Weighted clusters for the spin-1/2 Heisenberg model in a field on a modulated face-centred cubic lattice, J = (0.8, 1, 0.4, 1), h = 2

Spins 1/2 sit on an infinite face-centred cubic lattice with a periodic pattern of couplings. Its 3D cell has two sites (A, B), and B(−1,0,0) is B shifted by (−1,0,0) cells. Each cell's twelve bonds form four classes of equivalent bonds:
class 1, J₁ = 0.8: A–B, A–B(−1,0,0), A–B(0,−1,0), A–B(−1,−1,0) (making sheets)
class 2, J₂ = 1: A–A(1,0,0), A–A(0,1,0) (making sheets)
class 3, J₃ = 0.4: A–B(0,0,−1), A–B(−1,0,−1), A–B(0,−1,−1), A–B(−1,−1,−1) (making sheets)
class 4, J₄ = 1: B–B(1,0,0), B–B(0,1,0) (making sheets)
At these couplings classes 2 and 4 are also equivalent to each other, but only symmetries that keep each class are used.
H = Σ J Sᵢ·Sⱼ − h Σ Sᶻᵢ counts each bond once, with h = 2 and ħ = 1. Bound the ground-state energy per site, e.

Bounds are rounded outwards (lower ones down, upper ones up). Unless stated otherwise, gaps and percentages come from the printed numbers.

Let c₁, c₂, c₃, c₄ be the means of ⟨S·S⟩ over each class and m(A), m(B) those of ⟨Sᶻ⟩ over each letter's sites. Then e = 1.6 c₁ + c₂ + 0.8 c₃ + c₄ − m(A) − m(B). Let each bond take the field (5/22)|J| from an A site and (5/22)|J| from a B site. One bond splits by its total Sᶻ, with levels −0.6, 0.2, 1/55, 21/55 in class 1; −0.75, 0.25, 1/44, 21/44 in classes 2 and 4; −0.3, 0.1, 1/110, 21/110 in class 3. Term by term, e ≥ −2 × 0.6 − 2 × 0.75 − 2 × 0.3 = −3.3000.

Any state bounds e from above. These repeat a unit along the given cell vectors, perhaps with commuting or disjoint gates on top, so that interval arithmetic can evaluate them on the infinite lattice.
optimized unit | repeated by | e ≤
four unentangled spins | (1,1,0) (1,−1,0) (0,0,1) | −0.6562
four spins with 24 commuting gates exp(−iθSᶻSᶻ), one a bond, in local axes | (1,1,0) (1,−1,0) (0,0,1) | −0.7774
one 16-site cluster | (2,0,−1) (1,1,1) (0,2,−1) | −0.7482
one 16-site cluster joined by four 4-site gates | (2,−2,0) (1,1,1) (1,1,−1) | −0.7924

For Anderson's cluster bound, spread one cell's total couplings, 3.2 for c₁, 2 for c₂, 1.6 for c₃, 2 for c₄, −2 for m(A) and −2 for m(B), over the matching terms in a cluster, to make an operator W. Averaged over its symmetry copies, ⟨W⟩ = 2e in the ground state, so e ≥ λ/2 for its lowest eigenvalue λ. The weights can be tuned, and other terms added with weights that cancel over equivalent places, since neither changes that average. These are five of 38 clusters tried with tuned weights, each the best trade-off of bound and simplicity in its size range, except IV, picked as a weaker contrast:
I, A with six of its twelve neighbours: A, B(−1,−1,−1), A(−1,0,0), A(0,−1,0), B(−1,−1,0), B(−1,0,0), B(0,−1,0)
II, a triangle with six of its 22 neighbours: A, B, B(0,−1,0), A(1,0,0), A(0,0,1), B(−1,0,0), B(−1,−1,0), A(0,1,0), A(0,−1,0)
III, a tetrahedron with eight of its 24 neighbours: A, B, A(1,0,0), B(0,−1,0), B(0,−1,−1), A(0,−1,0), A(1,−1,0), B(0,0,−1), A(0,1,0), A(1,1,0), B(1,−1,0), B(−1,−1,0)
IV, a square with eight of its 26 neighbours: A, B, A(1,1,0), B(0,0,−1), A(1,0,0), A(0,1,0), A(0,0,−1), A(1,1,−1), B(1,0,−1), B(−1,0,−1), B(0,1,−1), B(0,−1,−1)
V, a tetrahedron with ten of its 24 neighbours: A, B, A(1,0,0), B(0,−1,0), A(0,0,1), A(1,0,1), B(1,0,0), B(−1,0,0), B(1,−1,0), B(−1,−1,0), A(0,1,0), A(0,−1,0), A(1,1,0), A(1,−1,0)

The table has certified lower bounds on e, with the number of free weights in brackets. The gap is from a row's best bound to the best trial state's energy, relative to that energy's magnitude, 0.7924.
cluster | sites | bonds by class | equal weights | tuned weights | added pair terms | added three-site terms | gap | seconds
I | 7 | 7+2+3+2 | −1.3645 | −1.1791 (7) | −1.1783 (15) | −1.1656 (34) | 47% | 0.4
II | 9 | 10+3+4+4 | −1.2286 | −1.0596 (12) | −1.0585 (34) | −1.0560 (135) | 33% | 5
III | 12 | 12+7+8+4 | −1.1500 | −0.9748 (20) | −0.9693 (66) | not run | 22% | 6
IV | 12 | 10+4+12+4 | −1.2895 | −1.0696 (10) | −1.0533 (30) | −1.0377 (108) | 31% | 19
V | 14 | 16+8+8+7 | −1.0177 | −0.9508 (12) | −0.9450 (38) | not run | 19% | 19
On V, tuned weights close 30% of the gap from −1.0177 and added pair terms 2.6%.

Number the sites of V from 1 to 14. Each row's terms share its weight evenly.
for | terms | equal weight | mean in a ground state of that W | tuned weight
c₁ | 1–2, 1–4, 2–3, 3–4 | 0.8 | −0.010 | 1.415
c₁ | 1–8, 1–10, 3–7, 3–9 | 0.8 | −0.035 | 0.635
c₁ | 2–11, 2–13, 4–12, 4–14 | 0.8 | −0.010 | 0.71
c₁ | 7–13, 8–11, 9–14, 10–12 | 0.8 | −0.053 | 0.44
c₂ | 1–3 | 0.25 | −0.424 | 0.503
c₂ | 1–11, 1–12, 3–13, 3–14 | 1 | −0.366 | 1.159
c₂ | 5–6 | 0.25 | −0.658 | 0.113
c₂ | 11–13, 12–14 | 0.5 | −0.558 | 0.225
c₃ | 2–5, 2–6, 4–5, 4–6 | 0.8 | −0.007 | 1.326
c₃ | 5–8, 5–10, 6–7, 6–9 | 0.8 | −0.100 | 0.274
c₄ | 2–4 | 2/7 | −0.348 | 0.653
c₄ | 2–7, 2–8, 4–9, 4–10 | 8/7 | −0.341 | 1.201
c₄ | 7–9, 8–10 | 4/7 | −0.230 | 0.146
m(A) | 1, 3 | −0.5 | −0.019 | −1.053
m(A) | 5, 6 | −0.5 | 0.020 | −0.274
m(A) | 11, 12, 13, 14 | −1 | 0.016 | −0.673
m(B) | 2, 4 | −2/3 | 0.052 | −1.413
m(B) | 7, 8, 9, 10 | −4/3 | 0.207 | −0.587
Equal weights let c₂ be −0.658 on 5–6 but −0.366 on the equivalent 1–11. Tuning gives these two terms the weights 0.11 and 0.29, and both means become −0.365 in a mixture of the tuned W's lowest states. For total Sᶻ = −2, −1, 0, 1, 2, W's lowest levels are −1.6687, −1.8244, −1.9017, −1.9016, −1.9016, and no other sector goes below the least of them. With these rounded weights, interval Cholesky factorization proves W ≥ −1.9018, so e ≥ −0.9509. The table's −0.9508 comes from a separate certificate, with the weights tuned to seven decimals.

That optimum still tells apart operators that the lattice makes equivalent. Added terms equalize the sets (a), (b) and (c) in turn, each the best of up to four tried, using seven of the 26 further free weights.
set | added terms | mean just before its turn | weight
(a) | SˣSˣ + SʸSʸ on 1–3 | −0.266 | 0.623
(a) | SˣSˣ + SʸSʸ on 1–11, 1–12, 3–13, 3–14 | −0.273 | −0.009
(a) | SˣSˣ + SʸSʸ on 5–6 | −0.280 | −0.141
(a) | SˣSˣ + SʸSʸ on 11–13, 12–14 | −0.280 | −0.473
(b) | SˣSˣ + SʸSʸ on 2–5, 2–6, 4–5, 4–6 | −0.037 | −0.36
(b) | SˣSˣ + SʸSʸ on 5–8, 5–10, 6–7, 6–9 | −0.013 | 0.36
(c) | SˣSˣ + SʸSʸ on 1–2, 1–4, 2–3, 3–4 | −0.010 | −0.119
(c) | SˣSˣ + SʸSʸ on 1–8, 1–10, 3–7, 3–9 | −0.014 | −0.109
(c) | SˣSˣ + SʸSʸ on 2–11, 2–13, 4–12, 4–14 | −0.011 | 0.065
(c) | SˣSˣ + SʸSʸ on 7–13, 8–11, 9–14, 10–12 | −0.001 | 0.163
The 18 earlier weights are now 1.483, 0.732, 0.65, 0.335, 0.132, 1.17, 0.203, 0.495, 1.562, 0.038, 0.641, 1.216, 0.143, −1.004, −0.316, −0.68, −1.409, −0.591. With this rounding, W ≥ −1.8919, so e ≥ −0.9460, a gain of 0.0049. With unrounded weights, the three steps bring 45%, 45% and 10% of the gain. The table's −0.9450 comes from a separate certificate, with all 38 free weights tuned to seven decimals.

The best lower bound is the table's entry for V with added pair terms, whose certificate isn't printed. So −0.9450 ≤ e ≤ −0.7924, which is 0.1362 to 0.2888 below the unentangled state's −0.6562.
uncertified mean | optimum of cluster V | best trial state | difference × coefficient in e
c₁ | −0.0087 | 0.0053 | 0.0224
c₂ | −0.3515 | −0.2801 | 0.0714
c₃ | −0.0472 | 0.0161 | 0.0506
c₄ | −0.3260 | −0.2800 | 0.0460
m(A) | 0.1053 | 0.1268 | −0.0215
m(B) | 0.1104 | 0.1268 | −0.0164
The last column adds up to 0.1525, which differs from cluster V's gap of 0.1526 owing to rounding.

Retuning cluster III, without added terms, at other values of h gives these bounds, beside some of its uncertified means:
h | e ≥ | m(A) | m(B)
0.5 | −0.8709 | 0.01 | 0.04
1 | −0.8901 | 0.03 | 0.07
1.5 | −0.9238 | 0.06 | 0.10
2.5 | −1.0408 | 0.12 | 0.17
3 | −1.1206 | 0.17 | 0.19
4 | −1.3324 | 0.26 | 0.24
Used as a trial state at another h, the original ground state has energy e + (−0.5 m(A) − 0.5 m(B))(h − 2), which can't be below that row's bound. Since e ≤ −0.7924, h = 4 gives 0.5 m(A) + 0.5 m(B) ≤ (−1.3324 + 0.7924)/(−2) ≤ 0.270 and h = 0.5 gives 0.5 m(A) + 0.5 m(B) ≥ (−0.8709 + 0.7924)/1.5 ≥ −0.053.